Inner projections for two electrons on a sphere

Two electrons on the surface of a sphere in ℝ³ have H = −½(∇₁² + ∇₂²) + V, with V = 10/r along the chord r, for unit radius. For a radius of 10 bohr the energy is E/100 hartree. E is the lowest level of symmetry ³D°, whose states are functions of r times (x₁y₂ − x₂y₁)(z₁ + z₂) + (x₁z₂ − x₂z₁)(y₁ + y₂).

Bounds are rounded outwards (lower ones down, upper ones up). Gaps come from the printed numbers.

Write the state as f(r) times the free state with orbital momenta 1 and 2. On f, H = 4 + K + V, and means ⟨…⟩ have the weight r³(4 − r²)² on [0, 2]. Here Krᵏ = ¼k(k + 8) rᵏ − k(k + 2) rᵏ⁻², so Kr = −3/r + (9/4)r and Kr² = −8 + 5r². Its levels are 0, 5, 12, 21, … ⟨Krᵏ⟩ = 0 and ⟨r⟩ = 128/105 give ⟨r⁻¹⟩ = 32/35, ⟨r²⟩ = 8/5, ⟨r³⟩ = 512/231, ⟨r⁴⟩ = 16/5 and ⟨r⁵⟩ = 2048/429.

Schwarz's inequality gives V ≥ |g⟩⟨g|/⟨g²/V⟩ for any g. Choosing g = (K − ε)f makes this weaker repulsion solvable: it lifts as many of K's levels above ε as the quadratic form G = ⟨fg⟩ + ⟨g²/V⟩ has negative directions. Try f = 1 + (10/3)r, with Kf = −10/r + (15/2)r and 1/V = r/10:
⟨f²⟩ = ⟨1 + (20/3)r + (100/9)r²⟩ = 1 + 512/63 + 160/9 = 565/21
⟨f Kf⟩ = ⟨−10/r − 100/3 + (15/2)r + 25r²⟩ = −64/7 − 100/3 + 64/7 + 40 = 20/3
⟨rf²⟩ = ⟨r + (20/3)r² + (100/9)r³⟩ = 128/105 + 32/3 + 51200/2079 = 379552/10395
⟨rf Kf⟩ = ⟨−10 − (100/3)r + (15/2)r² + 25r³⟩ = −10 − 2560/63 + 12 + 12800/231 = 11626/693
⟨r(Kf)²⟩ = ⟨100/r − 150r + (225/4)r³⟩ = 640/7 − 1280/7 + 9600/77 = 2560/77.
So G ≈ 9.9913 − 30.260ε + 3.6513ε², negative from 0.345 to 7.943. K's next level is 5, so this proves only E − 4 ≥ 5. This f has the exact cusp, so (K + V)f = 100/3 + (15/2)r, with mean 8.09990 and variance 1.69. Temple's bound would need a mean below the free level 5.

At ε = 7.881, two levels must be lifted:
f = 1 + 0.56r − 0.91r²
g = −1.68/r − 0.601 − 3.15336r + 2.62171r²
⟨fg⟩ ≈ −1.244
⟨g²/V⟩ ≈ 0.4884;
f = 1 + 0.9r + 4r²
g = −2.7/r − 39.881 − 5.0679r − 11.524r²
⟨fg⟩ ≈ ⟨−2.7/r − 42.311 − 51.7608r − 175.60911r² − 30.6432r³ − 46.096r⁴⟩ ≈ −604.2794
⟨g²/V⟩ ≈ ⟨0.729/r + 21.53574 + 161.78608r + 46.645544r² + 94.48609r³ + 11.680496r⁴ + 13.280258r⁵⟩ ≈ 604.2599.
G ≈ [[−0.7556, −0.00131], [−0.00131, −0.0195]] is negative definite, so E − 4 ≥ 7.881. Bazley's projection on 1, 2, 4, 8 and 16 of K's eigenfunctions gives 5.000, 7.88093, 7.88115, 7.88152 and 7.881613.

Building f from the first n of 1, r, r², …, with Rayleigh–Ritz in the same, encloses E − 4. Gaps are relative to V's shift of this level, about 7.88.
n | lower | upper | gap | time
2 | 7.83 | 7.95 | 1.5% | 10 ms
3 | 7.88123 | 7.88203 | 0.010% | 10 ms
4 | 7.881629465 | 7.881629525 | 7.6×10⁻⁷% | 10 ms
So 11.881629465 ≤ E ≤ 11.881629525.